The low levels of He₂H₂⁵⁺ as a trapezoid

Nuclei 1,2 (charge 2) are at height z = 0, 1 from the z axis, at azimuths 0° and 180°; nuclei 3,4 (charge 1) are at height z = 2, 2 from the z axis, at azimuths 0° and 180°. They are held fixed. An electron in ℝ³, at distances r₁, …, r₄ from them, has H = −½Δ − 2/r₁ − 2/r₂ − 1/r₃ − 1/r₄ in atomic units. Which levels lie below −1.71125, and in what order?

Bounds are rounded outwards (lower ones down, upper ones up). Gaps come from the printed bounds.

The point group C₂v makes the sites within {1,2} and {3,4} equivalent. Its 4 symmetry sectors are named here by a function that belongs to each, about the centroid, (s) being the invariant one. The second level of (s) is called 2(s). One s orbital on each of the 4 sites spans 2×(s) and 2×(x), and the 12 p orbitals span 4×(s), 4×(x), 2×(y) and 2×(xy).

The table gives the distances Rᵢⱼ and, from their unrounded values, the potential of the other charges Zⱼ and ⟨H⟩ (rounded up) in each nucleus's own 1s orbital.
site | to 1 | to 2 | to 3 | to 4 | Σ Zⱼ/Rᵢⱼ | 1s energy
1 | 0 | 2 | 2.24 | 3.61 | 1.72 | −3.72
3 | 2.24 | 3.61 | 0 | 4 | 1.70 | −2.16

By Birman–Schwinger, the levels below −(1.85)²/2 are as many as the eigenvalues above 1.85 of Σ ZᵢPᵢₙ/n, where Zᵢ is site i's charge and Pᵢₙ projects on its shell n of Sturmians (hydrogen orbitals with exponent 1.85) in the inner product of −½Δ + 1.71125. Past shell N, replacing 1/n by 0 can only lower that count, and by 1/(N+1) only raise it. The larger count is finite once 6/(N+1) < 1.85, from N = 3 on. Interval arithmetic gives these numbers of levels in each sector, and of states in all:
N | (s) | (x) | (y) | others | states | time
2 | ≥1 | ≥1 | ≥0 | ≥0 | ≥2 | 10 ms
3 | 2–6 | 1–4 | 0–1 | 0–1 | 3–12 | 20 ms
4 | 2–5 | 1–3 | 1 | 0 | 4–9 | 40 ms
6 | 3–4 | 2 | 1 | 0 | 6–7 | 70 ms
8 | 4 | 2 | 1 | 0 | 7 | 0.1 s
So exactly 7 states, not counting spin, lie below −1.71125.

Moving the exponent from 1.85 until a count changes encloses each level E.
level | N=4 (0.1 s) | N=8 (0.7 s) | N=13 (6.5 s) | functions | last gap/(−E)
1(s) | [−4.26, −3.40] | [−3.97, −3.82] | [−3.925, −3.886] | 910 | 1%
2(s) | [−2.47, −2.04] | [−2.341, −2.306] | [−2.3306, −2.3221] | 910 | 0.4%
3(s) | [−2.17, −1.50] | [−1.940, −1.899] | [−1.9279, −1.9203] | 910 | 0.4%
4(s) | [−2.01, −1.35] | [−1.813, −1.720] | [−1.785, −1.761] | 910 | 1%
1(x) | [−4.02, −2.84] | [−3.60, −3.39] | [−3.539, −3.481] | 910 | 2%
2(x) | [−2.34, −1.61] | [−2.133, −2.065] | [−2.115, −2.097] | 910 | 0.9%
1(y) | [−2.14, −1.83] | [−2.074, −2.060] | [−2.0713, −2.0693] | 728 | 0.1%
Of 14 pairs of levels in different sectors, these columns order 6, 13 and 14. N = 13 proves 1(s) < 1(x) < 2(s) < 2(x) < 1(y) < 3(s) < 4(s).

The first excitation, to 1(x), costs between 0.347 and 0.444.

With all lengths times 0.5, N = 13 gives 1(s) in [−5.879, −5.866], 1(x) in [−4.213, −4.195], 2(s) in [−3.3436, −3.3387], 2(x) in [−2.412, −2.397], 1(y) in [−2.88842, −2.88773], 3(s) in [−2.4548, −2.4509] and 4(s) in [−2.0295, −2.0261]. So on the way 2(x) crosses 1(y) and 2(x) crosses 3(s).